Lower bounds from spin-reflection positivity for a 2×7 ladder in the attractive Hubbard model

The 14 sites have one orbital each, and the 19 bonds are 1–2–…–7, 8–9–…–14, 1–8, 2–9, 3–10, 4–11, 5–12, 6–13 and 7–14. The Hamiltonian is H = −t Σ hᵢⱼ + U Σ nᵢ↑nᵢ↓, where hᵢⱼ = Σσ (c†ᵢσ cⱼσ + h.c.) hops along a bond. Here t = 1 and U = −2, so energies are in units of t.

E(N) is the lowest energy of this finite lattice model with N electrons. We certify E(4) and its even neighbours.

Bounds are rounded outwards (lower ones down, upper ones up), unless marked ≈. Differences and percentages come from the printed numbers, and errors marked < are rounded up.

Every multiplet of 4 electrons has a state with two of each spin. Its amplitudes form a 91×91 matrix W, indexed by the up and down occupations a and b. H acts as L(W) = TW + WT + D∘W, where T is the one-body operator for two spinless fermions, ∘ multiplies entries and D(a, b) = −2a·b. So D is minus a Gram matrix.

Replacing a Hermitian W by |W| can't raise that term and changes no other, so some lowest state has W₀ ⪰ 0 (Lieb). If W ≻ 0 and L(W) ⪰ eW, then E(4) tr(W₀W) = tr(W₀L(W)) ≥ e tr(W₀W). This matrix form of Barta's bound needs only 91×91 factorizations for 8,281 amplitudes. The one-electron levels are ±2.848, ±2.414, ±1.765, ±1, ±0.848, ±0.414 and ±0.235. W = 1 has L(W) = 2T − 4, so the lowest two give e ≈ 2×(−5.262) − 4 = −14.524. The best determinant found gives −11.16225 and a converged Lanczos vector −11.40886. Errors below are measured from the latter, as shares of the correlation energy between the two, 0.24661.

The matrix exp(−βT) is a number-projected BCS state, and multiplying its entries by exp(−gD), a Gutzwiller factor, keeps it positive. With tr W² = 1 and δ = 10⁻⁷ added to the diagonal, the largest e and the Rayleigh quotient bracket E(4) (a dash is below −100):

β | g = 0 | g = 0.05 | g = 0.1 | g = 0.2 | g = 0.3
0.3 | [−12.6, −8.5] | [−12.7, −8.2] | [−12.8, −7.9] | [−13.0, −7.4] | [−13.2, −6.9]
0.5 | [−12.04, −9.9] | [−12.13, −9.7] | [−12.23, −9.5] | [−12.5, −8.9] | [−12.7, −8.3]
0.7 | [−38, −10.57] | [−12.8, −10.48] | [−11.90, −10.3] | [−12.08, −9.9] | [−12.27, −9.3]
1.5 | [–, −11.14] | [−32, −11.22] | [−16.0, −11.26] | [−11.61, −11.19] | [−11.74, −10.91]
3 | [–, −11.17] | [−42, −11.26] | [−25, −11.334] | [−16.8, −11.359] | [−15.0, −11.20]
10 | [–, −11.14] | [–, −11.24] | [–, −11.30] | [–, −11.343] | [–, −11.21]

The best lower bound here, at β = 1.5 and g = 0.2, errs by 82%, and the best upper bound, at β = 3 and g = 0.2, by 20%. The latter state's own lower bound is worse than that of W = 1. Lanczos vectors grown from W = 1 needn't be positive, so δ is tuned for their lower bounds.

steps | least eigenvalue of W | δ | E(4) ≥ | error | E(4) ≤ | error
4 | −0.04 | 0.1 | −12.25 | 341% | −10.255 | 468%
8 | −0.01 | 0.1 | −11.84 | 175% | −11.344 | 26%
12 | −0.001 | 0.03 | −12.05 | 260% | −11.4070 | 0.75%
16 | −8×10⁻⁵ | 0.001 | −11.448 | 16% | −11.40881 | 0.020%
24 | 10⁻⁵ | 10⁻⁴ | −11.4118 | 1.2% | −11.40886 | <0.005%

After 54 Lanczos steps, W's eigenvalues begin 0.962, 0.141, 0.104, 0.100 and 0.098. With δ = 10⁻⁷ it proves −11.40887 ≤ E(4) ≤ −11.40886, in 0.04 s. Other sectors go the same way.

N | size of W | free electrons | E(N) ≥ | E(N) ≤ | E(N) − E(N − 2)
2 | 14 | −5.696 | −6.0034 | −6.0033 | –
4 | 91 | −10.524 | −11.4089 | −11.4088 | [−5.4056, −5.4054]
6 | 364 | −14.054 | −15.8187 | −15.8186 | [−4.4099, −4.4097]
8 | 1001 | −16.054 | −19.1229 | −19.1228 | [−3.3043, −3.3041]

So at N = 4 the next pair costs 0.9955 to 0.9959 more than the last, against 1.298 for free electrons.